Bounds on the magnetization curve of the spin-1/2 Heisenberg antiferromagnet on the kagome lattice with bonds across the hexagons, J = (1/4, 1)

Spins 1/2 sit on the infinite kagome lattice with bonds across the hexagons. Its 2D cell has three sites (A1 to A3), and A2(0,1) is A2 shifted by (0,1) cells. Each cell's nine bonds form two symmetry classes:
class 1, J₁ = 1/4: A1–A2, A1–A2(0,1), A1–A3, A1–A3(−1,1), A2–A3, A2–A3(−1,0) (making a connected net)
class 2, J₂ = 1: A1–A1(1,0), A2–A2(1,−1), A3–A3(0,1) (diameters of the hexagons, making chains)
H = Σ J Sᵢ·Sⱼ − h Σ Sᶻᵢ counts each bond once, with ħ = 1. Bound the ground-state energy per site e at every h ≥ 0, and the field h* at which all spins become polarized.

Decimal bounds and ranges are rounded outwards (lower ends down, upper ends up). Gaps and the trial energy's size come from the rounded bounds.

Let c₁, c₂ be the mean of ⟨S·S⟩ over each class, and m that of ⟨Sᶻ⟩. Then e = (1/2)c₁ + c₂ − hm. A piece with total spin T has Tᶻ ≤ T, so any rising line under its levels, plotted against T, is an operator inequality in Tᶻ. Averaged over the piece's symmetry copies, it holds for these means in any state. S₁, S₂, … are a piece's spins as listed, and a sum of spins shares its letter with its quantum number.

The bond A1–A2 has levels −3/4, 1/4 at T = 0, 1, so c₁ ≥ max[−3/4, 2m − 3/4].
The bond A1–A1(1,0) likewise gives c₂ ≥ max[−3/4, 2m − 3/4].
(a) On the triangle {A1, A2, A3}, T = S₁+S₂+S₃ gives S₁·S₂ + S₁·S₃ + S₂·S₃ = (1/2)T(T+1) − 9/8. Its lowest level for each T is −3/4, 3/4 at T = 1/2, 3/2, and Tᶻ averages to 3m. So
  3c₁ ≥ max[−3/4, (9/2)m − 3/2].
(b) On the two-arm star {A1, A1(1,0), A1(−1,0)}, K = S₂+S₃ and T = S₁+K give S₁·K = (1/2)T(T+1) − (1/2)K(K+1) − 3/8. Its lowest level for each T is −1, 1/2 at T = 1/2, 3/2, and Tᶻ averages to 3m. So
  2c₂ ≥ max[−1, (9/2)m − 7/4].
(c) On the 5-site piece {A1, A1(1,0), A1(−1,0), A2, A3}, K = S₄+S₅, L = S₂+S₃+K and T = S₁+L give 2S₁·L + S₄·S₅ = T(T+1) − L(L+1) + (1/2)K(K+1) − 3/2. Its lowest level for each T is −11/4, −11/4, 9/4 at T = 1/2, 3/2, 5/2, and Tᶻ averages to 5m. So
  5c₁ + 4c₂ ≥ max[−11/4, 25m − 41/4].

Minimizing e under these, with c₁ ≤ 1/4, c₂ ≤ 1/4 and |m| ≤ 1/2, gives a broken line:
h | optimal c₁, c₂ | optimal m | e ≥
0 to 6/5 | −3/20, −1/2 | 1/8 | −23/40 − (1/8)h
6/5 to 11/4 | −29/124, −49/124 | 11/62 | −127/248 − (11/62)h
above 11/4 | 1/4, 1/4 | 1/2 | 3/8 − (1/2)h
As e is concave in h, and its slope is at least −1/2, only the corners need proof, each by a positive combination of the inequalities:
  h = 0: e = (3/5)c₂ + (1/10)(5c₁ + 4c₂) ≥ −3/10 − 11/40 = −23/40
  h = 6/5: e = (3/5)(c₂ − 2m) + (1/10)(5c₁ + 4c₂) ≥ −9/20 − 11/40 = −29/40
  h = 11/4: e = (c₂ − 2m) + (1/4)(2c₁ − 3m) ≥ −3/4 − 1/4 = −1

Trial states give upper bounds. In the cone state the spins have azimuth 0° at A1, 120° at A2, 240° at A3, advancing by 240° and 120° per cell along the axes, and one polar angle θ. So e ≤ −(3/16) sin²θ + (3/8) cos²θ − (1/2)h cos θ, which is least at cos θ = (4/9)h, up to 1.
State 1 has all spins up: c₁ = 1/4, c₂ = 1/4 and m = 1/2, so e ≤ 3/8 − (1/2)h.

The pieces are added one at a time below. Gaps are relative to 0.187, the size of the trial energy at h = 0. The last column is what the inequalities allow once e is at most the trial energy, before that is rounded.
h | e ≥ from bonds | with (a) | with (b) | with (c) | e ≤ | gap | m over its saturated value
0 | −1.125 | −0.875 | −0.625 | −0.575 | −0.187 (cone) | 207% | ≤ 0.60
0.5 | −1.125 | −0.875 | −0.688 | −0.638 | −0.215 (cone) | 226% | ≤ 0.70
1 | −1.125 | −0.875 | −0.750 | −0.700 | −0.298 (cone) | 215% | ≤ 0.81
1.5 | −1.125 | −0.875 | −0.813 | −0.779 | −0.437 (cone) | 183% | ≤ 0.90
2 | −1.125 | −0.875 | −0.875 | −0.867 | −0.631 (cone) | 126% | 0.05 to 0.99
2.5 | −1.125 | −0.959 | −0.959 | −0.956 | −0.875 (state 1) | 43% | 0.24 to 1.00

Above h = 11/4 the lower bound equals the polarized state's energy, so h* ≤ 11/4 = 2.75. The cone is lower than that state up to h = 9/4. Small tilts εu, with u = 1, −1, 0 on A1, A2, A3 and reversed with each step along the first axis, do better. As Σ(uᵢ − uⱼ)² is 12 and 8 by class, they change a cell's energy by ε²/2 times hΣSᵢuᵢ² − ΣJSᵢSⱼ(uᵢ − uⱼ)² = h − 11/4, which is negative for h < 11/4. So h* = 11/4 exactly.